Metropolis dynamics of a binary source with two bits of memory

A doubly infinite stationary sequence of bits continues with a 1 after 00, 01, 10 and 11 with probabilities 3/4, 3/4, 1/2 and 1/2. Each site flips at the rate min(1, new probability/old probability). Bound the generator's gap Δ in equilibrium.

All bounds are rounded outwards (lower ones down, upper ones up), and the certificate's g − Σa is rounded down. The percentage width comes from the printed bounds, as does the percentage after “at least”, which is rounded down.

Minus the generator is H = Σhᵢ, where hᵢ flips site i (the dot), and is a projector times the sum g of its two rates:
context | 0 → 1 | 1 → 0 | g
00·00 00·10 01·00 01·10 | 1 | 1/6 | 7/6
00·01 00·11 01·01 01·11 10·00 10·10 11·00 11·10 | 1 | 1/2 | 3/2
10·01 10·11 11·01 11·11 | 2/3 | 1 | 5/3

Path coupling gives Δ ≥ κ if a one-site difference between two copies always heals faster, by κ, than it spreads. It spreads to a neighbour at the difference of that neighbour's two flip rates. The worst contexts, one for each net rate:
context | healing rate | spreading rates at offsets −2,−1,1,2 | net
0000·0000 | 7/6 | 0, 0, 0, 0 | 7/6
0000·0101 | 3/2 | 0, 0, 0, 1/2 | 1
0000·0001 | 7/6 | 0, 0, 0, 1/3 | 5/6
1000·0101 | 3/2 | 1/3, 0, 0, 1/2 | 2/3
1000·0001 | 7/6 | 1/3, 0, 0, 1/3 | 1/2
So Δ ≥ 1/2. Taking each rate at its worst over all contexts, as Dobrushin does, leaves only 7/6 − 1/2 − 0 − 0 − 1/2 = 1/6.

On 2 free sites (in parentheses) between fixed ones, the nonzero blocks of H are
00(00,01,10,11)00: [[12,−6,−6,0], [−1,7,0,−6], [−1,0,7,−6], [0,−1,−1,2]]/6, eigenvalues 0, 7/6 (×2), 7/3
00(00,01,10,11)01 (and 3 more with this spectrum): [[12,−6,−6,0], [−3,9,0,−6], [−1,0,7,−6], [0,−1,−3,4]]/6, eigenvalues 0, 7/6, 3/2, 8/3
00(00,01,10,11)11 (and 3 more with this spectrum): [[4,−2,−2,0], [−1,3,0,−2], [−1,0,3,−2], [0,−1,−1,2]]/2, eigenvalues 0, 3/2 (×2), 3
01(00,01,10,11)01 (and 1 more with this spectrum): [[10,−4,−6,0], [−6,12,0,−6], [−1,0,5,−4], [0,−1,−6,7]]/6, eigenvalues 0, 7/6, 5/3, 17/6
01(00,01,10,11)11 (and 3 more with this spectrum): [[10,−4,−6,0], [−6,12,0,−6], [−3,0,7,−4], [0,−3,−6,9]]/6, eigenvalues 0, 3/2, 5/3, 19/6
11(00,01,10,11)11: [[4,−2,−2,0], [−3,5,0,−2], [−3,0,5,−2], [0,−3,−3,6]]/3, eigenvalues 0, 5/3 (×2), 10/3

On 3 free sites, the slowest blocks of H are
00(000,001,010,011,100,101,110,111)01 (and 1 more with this spectrum): [[18,−6,−6,0,−6,0,0,0], [−3,15,0,−6,0,−6,0,0], [−1,0,13,−6,0,0,−6,0], [0,−1,−3,10,0,0,0,−6], [−1,0,0,0,11,−4,−6,0], [0,−3,0,0,−6,15,0,−6], [0,0,−1,0,−1,0,6,−4], [0,0,0,−3,0,−1,−6,10]]/6, characteristic polynomial x(6x − 7)(6x − 11)(x − 3)(4x² − 16x + 13)(18x² − 114x + 167), eigenvalues 0, (4 − √3)/2, 7/6, 11/6, (19 − 3√3)/6, …
00(000,001,010,011,100,101,110,111)11 (and 3 more with this spectrum): [[18,−6,−6,0,−6,0,0,0], [−3,15,0,−6,0,−6,0,0], [−3,0,15,−6,0,0,−6,0], [0,−3,−3,12,0,0,0,−6], [−1,0,0,0,11,−4,−6,0], [0,−3,0,0,−6,15,0,−6], [0,0,−1,0,−3,0,8,−4], [0,0,0,−3,0,−3,−6,12]]/6, characteristic polynomial x(2x − 3)(6x − 11)(3x − 10)(4x² − 16x + 13)(2x² − 14x + 23), eigenvalues 0, (4 − √3)/2, 3/2, 11/6, (7 − √3)/2, …

A short certificate, checked exactly, is M = 0.5{h₁,h₂} + 0.5{h₂,h₃} + {h₁,h₃} + ΣᵢΣ_P aᵢ(P) g(P) Pᵢ ≥ 0, where h = Σg(P) P, with one projector P for each context:
context | g | a₁, a₂, a₃ | g − Σa
00·00, 00·10, 01·00 | 7/6 | 0.2, 0, 0.21 | 0.756
00·01, 00·11, 01·01 | 3/2 | 0.35, 0, 0.4 | 0.75
01·10 | 7/6 | 0.2, 0.01, 0.2 | 0.756
01·11 | 3/2 | 0.35, 0.01, 0.39 | 0.75
10·00, 11·00 | 3/2 | 0.4, 0, 0.35 | 0.75
10·01, 10·11, 11·01 | 5/3 | 0.45, 0, 0.46 | 0.756
10·10 | 3/2 | 0.41, 0, 0.34 | 0.75
11·10 | 3/2 | 0.4, 0.01, 0.34 | 0.75
11·11 | 5/3 | 0.45, 0.01, 0.45 | 0.756
The anticommutators have total weight 1 at each distance up to 2, as in H², and farther terms commute and have products ≥ 0. So the translates of M add up to at most H² − 0.75H, and Δ ≥ 0.75.

The transfer matrix on 00, 01, 10, 11 is [[1,3,0,0], [0,0,1,3], [2,2,0,0], [0,0,2,2]]/4. From (4x + 1)(x − 1)(4x² + 1) = 0 its top eigenvalue is 1, with left vector (4, 6, 6, 9) and right (1, 1, 1, 1). So P(000) = 1/25, P(001) = 3/25, P(010) = 3/50, P(011) = 9/50, P(100) = 3/25, P(101) = 3/25, P(110) = 9/50, P(111) = 9/50.

Upper bounds. A test function Σₓe^(ikx)uₓ gives Δ ≤ f/S, its Dirichlet form over its variance, per site. Below, [w] is 1 where the string w occurs and 0 elsewhere. For u = [0] at k = π/2, f sums probability × rate × |change|² over one direction of each move that contributes: 00(1→0)00 3/200 × 1/6 × 1; 00(1→0)01 3/200 × 1/2 × 1; 00(1→0)10 9/200 × 1/6 × 1; 00(1→0)11 9/200 × 1/2 × 1; 10(1→0)00 3/200 × 1/2 × 1; 10(1→0)01 3/200 × 1 × 1; 10(1→0)10 9/200 × 1/2 × 1; 10(1→0)11 9/200 × 1 × 1; 01(1→0)00 9/200 × 1/6 × 1; 01(1→0)01 9/200 × 1/2 × 1; 01(1→0)10 9/200 × 1/6 × 1; 01(1→0)11 9/200 × 1/2 × 1; 11(1→0)00 9/200 × 1/2 × 1; 11(1→0)01 9/200 × 1 × 1; 11(1→0)10 9/200 × 1/2 × 1; 11(1→0)11 9/200 × 1 × 1. S is the Fourier sum of the covariances at all distances. The best few distinct bounds from each length of string, with k the best multiple of π/2 or π/3 for each u:
u | mean | covariance at distance 0, 1, … | k | S | f | Δ ≤
[0] | 2/5 | 6/25, 0, −3/50 | π/2 | 2/5 | 13/40 | 13/16
[01] | 6/25 | 114/625, −36/625, −69/2500 | π/2 | 22/85 | 13/40 | 221/176
[11] | 9/25 | 144/625, 63/1250, −99/2500 | π/2 | 144/425 | 39/100 | 221/192
[001] | 3/25 | 66/625, −9/625, −9/625 | π/2 | 63/425 | 97/400 | 1.64
[011] | 9/50 | 369/2500, −81/2500, −81/2500 | π/2 | 81/340 | 27/80 | 17/12
[0011] | 9/100 | 819/10000, −81/10000, −81/10000, −81/10000 | π/2 | 747/6800 | 39/200 | 442/249
Optimizing u on 3, 4, 5, 7, 9 sites (4, 8, 16, 64, 256 parameters, 0.5 s) gives Δ ≤ 13/16, 13/16, 0.8096, 0.8096, 0.8096 at k = π/2.

Lower bounds. Let εₘ be the least nonzero level of m consecutive terms with the worst fixed boundary. Terms more than 2 apart commute, so their products are ≥ 0, and ‖h‖ ≤ 5/3. Squaring the block and adding its translates, as Knabe did, then gives Δ ≥ (mεₘ − 2² × 5/3)/(m − 2). Gosset and Mozgunov's weights j(m + 1 − j) on the terms give (225/196)(ε₈ − 8/9) at m = 8. More flexibly, a semidefinite program makes Σᵢⱼhᵢhⱼ/(m − |i − j|) − γΣhᵢ/m + Y⊗1 − 1⊗Y ≥ 0 on the block, where Y acts on the excited states of m − 1 terms, within each class of strings that they connect. Over all translates Y cancels and only distant products are missing, so H² ≥ γH and Δ ≥ γ.
m | largest matrix | εₘ ≥ | that boundary | Knabe | Gosset–Mozgunov | unknowns in Y | γ | seconds
3 | 8 | 1.133 | 00…01 | none | none | 96 | 0.773 | 0.06
4 | 16 | 1.133 | 00…01 | none | none | 448 | 0.773 | 0.1
5 | 32 | 1.005 | 10…01 | none | none | 1920 | 0.8068 | 1
6 | 64 | 1.005 | 01…01 | none | none | – | not run | 0.03
7 | 128 | 0.9385 | 10…01 | none | none | – | not run | 0.1
8 | 256 | 0.9385 | 01…01 | 0.140 | 0.0569 | – | not run | 0.4

What mattered at m = 5. Each version of that inequality is limited by a worst block state (uncertified), whose products at distance 0, 1, … add up to about the best γ, in units of its energy. With Y = 0 it has 23, ≈0, 54, ≈0, 23% of its energy on successive terms (averaged over degenerate states), whereas Y forces equal shares.
version | % of its energy in the leading contexts | products by distance | γ
Y = 0 | 10·11: 16, 11·01: 16, 11·11: 14, 01·01: 6, the rest: 48 | 1.558, ≈0, −0.918, ≈0, 0.003 | 0.643
no products beyond distance 2 | 10·11: 13, 11·01: 13, 11·11: 13, 00·11: 6, the rest: 55 | 1.529, ≈0, −0.754 | 0.775
full | 10·11: 13, 11·01: 13, 11·11: 14, 00·11: 7, the rest: 53 | 1.547, ≈0, −0.745, ≈0, 0.005 | 0.8068

So 0.8068 ≤ Δ ≤ 0.8096, a width of 0.35% of the upper bound. The level ε₈ exceeds Δ by at least 15%.